The saturation field of the ionic Hubbard model on the plaquette ladder

Spin-½ electrons move on an infinite one-dimensional lattice with sites A, B, C and D in each cell. Each cell's bonds, with the far end's cell offset in brackets, are of three types:
  α (in plaquettes): A–B, C–D, with t = 1
  β (in plaquettes): A–C, B–D, with t = 1
  γ (between plaquettes): B–A(1), D–C(1), with t = 0.7
Each site has three bonds.

  H = −Σ_bonds t T_ij + Σ_sites [(U/2) q_i² + ε q_i],

with T_ij = Σ_σ (c†_iσ c_jσ + h.c.) and q_i = n_i − 1. Here U = 6; ε = 1 on A and D; ε = −1 on B and C. There is n = 1 electron per site. A field adds −ω times the total Sᶻ. What is the least ω = ω_c at which the state with all spins up is a ground state?

Bounds are rounded outwards (lower ones down, upper ones up), and Lanczos's values of Δ up. Percentages come from the printed bounds.

A lower bound on ω_c. The polarized state cannot hop, and is an eigenstate of H with energy 0 per site. If one flipped spin changes H by Δ, a dilute gas of them wins for ω < −Δ. Apply S⁻_A − S⁻_B − S⁻_C + S⁻_D, summed over the cells R with phase exp(ikR) at k = 0. Lanczos's recursion from this state has the diagonal elements 0, 6, 6, 6, 6 and squared couplings 9.96, 3772/249, ≈4.1136, ≈13.558. Numbers marked ≈ are rounded from exact fractions, which the later steps use. Two vectors give Δ = 3 − √(9 + 9.96) ≤ −1.3543, and further ones −1.7271, −1.7587 and −1.7687.
A larger basis has every configuration, up to translation, that H reaches in a few steps from a flip within one site. With 160 of them, the lowest Δ is about −1.770 at k = 0, −1.755 at π/6, −1.710 at π/3, −1.639 at π/2, −1.550 at 2π/3, −1.460 at 5π/6 and −1.414 at π. At k = 0 the proved bounds are:
steps | configurations | ω_c is at least
1 | 16 | 1.4424
2 | 32 | 1.7276
3 | 48 | 1.7646
4 | 64 | 1.7696
6 | 96 | 1.7702
Going on to 192 configurations adds nothing at this precision.
The flip can also fall apart. A hole at k = 0 changes H by at most 0.1208, and a distant down electron at k = 0 by at most 0.1208, which together prove nothing.

An upper bound. Spread the terms of one cell of H − ωSᶻ − μ Σ q_i over equivalent places in a cluster operator h, or in several (I, II, …). The whole is then a positive sum of symmetric copies of these, so if all spins up is lowest in each, it is an exact ground state. The table has the least ω for which this was proved, with each type of term's total shared equally and with the shares optimized. In equal sharing, each of several clusters counts once for every symmetric copy that it has per cell. The equivalent sites are A ~ D and B ~ C. Sites are named by position, so B1 is site B of cell 1.
row | sites | bonds | equal weights | optimized | excess over 1.7702 | seconds
(a) | A0 C0; A0 B0; B0 A1 | 1β; 1α; 1γ | 3.824 | 3.292 | 86% | <0.1
(b) | A0 B0 C0; B0 D0 A1 | 1α 1β; 1β 1γ | 4.192 | 2.600 | 47% | 0.2
(c) | A0 B0 D0 A1 | 1α 1β 1γ | 2.377 | 2.277 | 29% | 0.1
(d) | A0 B0 C0 D0 A1 | 2α 2β 1γ | 2.404 | 2.107 | 19% | 0.3
(e) | A0 B0 C0 D0 A1 C1 | 2α 3β 2γ | 2.390 | 1.981 | 12% | 1
(f) | A0 B0 C0 D0 A1 B1 C1 | 3α 3β 2γ | 2.359 | 1.911 | 8.0% | 4

Row (a), with sites numbered from 1 as listed, has bonds β 12 in I, α 12 in II and γ 12 in III. At ω = 3.3 and μ = 0, take
  h on I = −2 T_12 + 2.222 q_1² + 2.222 q_2² + 0.741 q_1 − 0.741 q_2 − 2.444 Sᶻ_1 − 2.444 Sᶻ_2.
  h on II = −2 T_12 + 2.222 q_1² + 2.222 q_2² + 0.741 q_1 − 0.741 q_2 − 2.444 Sᶻ_1 − 2.444 Sᶻ_2.
  h on III = −1.4 T_12 + 1.556 q_2² + 1.556 q_1² + 0.518 q_2 − 0.518 q_1 − 1.712 Sᶻ_2 − 1.712 Sᶻ_1.
All spins up has −2.444, −2.444 and −1.712. With Sᶻ lower by ½, 1, 3/2, … the lowest levels exceed that by about 1.31, 0.006, 3.76, 4.89 on I; 1.31, 0.006, 3.76, 4.89 on II; 0.92, 0.006, 2.63, 3.42 on III. So ω_c ≤ 3.3. The table's 3.292 has a separate certificate, not shown, with less rounded coefficients.

Row (b) has bonds α 12, β 13 in I and β 12, γ 13 in II. At ω = 2.61 and μ = 0.15, take
  h on I = −2 T_12 − 1.129 T_13 + 4.682 q_1² + 1.538 q_2² + 0.623 q_3² + 0.407 q_1 − 1.108 q_2 − 0.777 q_3 − 3.057 Sᶻ_1 − 2.094 Sᶻ_2 − 0.969 Sᶻ_3.
  h on II = −0.871 T_12 − 1.4 T_13 + 0.447 q_2² + 0.871 q_3² + 3.839 q_1² + 0.563 q_2 + 0.73 q_3 − 0.415 q_1 − 0.74 Sᶻ_2 − 1.423 Sᶻ_3 − 2.157 Sᶻ_1.
All spins up has −3.06 and −2.16. The levels exceed that by about 0.004, 0.006, 0.30, 1.11, 4.48, 6.12 on I; 0.003, 0.007, 0.21, 0.83, 3.15, 4.32 on II. So ω_c ≤ 2.61. The table's 2.600 has a separate certificate.

Row (d) has bonds α 12 34, β 13 24, γ 25. At ω = 2.11 and μ = −0.794, take
  h = −1.518 T_12 − 0.482 T_34 − 0.482 T_13 − 1.518 T_24 − 1.4 T_25 + 2.497 q_1² + 2.497 q_4² + 1.006 q_5² + 5.63 q_2² + 0.37 q_3² + 1.298 q_1 + 1.298 q_4 + 0.992 q_5 − 0.688 q_2 + 0.276 q_3 − 1.523 Sᶻ_1 − 1.524 Sᶻ_4 − 1.173 Sᶻ_5 − 3.472 Sᶻ_2 − 0.748 Sᶻ_3.
All spins up has −4.22. The levels exceed that by about 0.001, 0.003, 0.15, 0.56, 1.23, 1.84, 2.51, 3.25, 7.09, 8.44. So ω_c ≤ 2.11. The table's 2.107 has a separate certificate.

Row (e) has bonds α 12 34, β 13 24 56, γ 25 46. At ω = 1.99 and μ = −0.029, take
  h = −T_12 − T_34 − 0.362 T_13 − 1.683 T_24 + 0.045 T_56 − 0.7 T_25 − 0.7 T_46 + 1.223 q_1² + 4.65 q_4² + 0.127 q_5² + 4.65 q_2² + 1.223 q_3² + 0.127 q_6² + 0.488 q_1 + 1.392 q_4 + 0.178 q_5 − 1.353 q_2 − 0.45 q_3 − 0.139 q_6 − 1.018 Sᶻ_1 − 2.492 Sᶻ_4 − 0.47 Sᶻ_5 − 2.492 Sᶻ_2 − 1.018 Sᶻ_3 − 0.47 Sᶻ_6.
All spins up has −3.98. The levels exceed that by about 0.09, 0.006, 0.13, 0.19, 0.52, 0.73, 1.46, 1.70, 3.33, 3.76, 7.33, 7.96. So ω_c ≤ 1.99. The table's 1.981 has a separate certificate.

Row (f) is best, and equal weights reach only 2.359. Result: 1.7702 ≤ ω_c ≤ 1.911. So no larger complex can lie more than 0.1408 per flip below the best of the trial states. The upper bound comes from row (f), by a separate certificate that is not shown.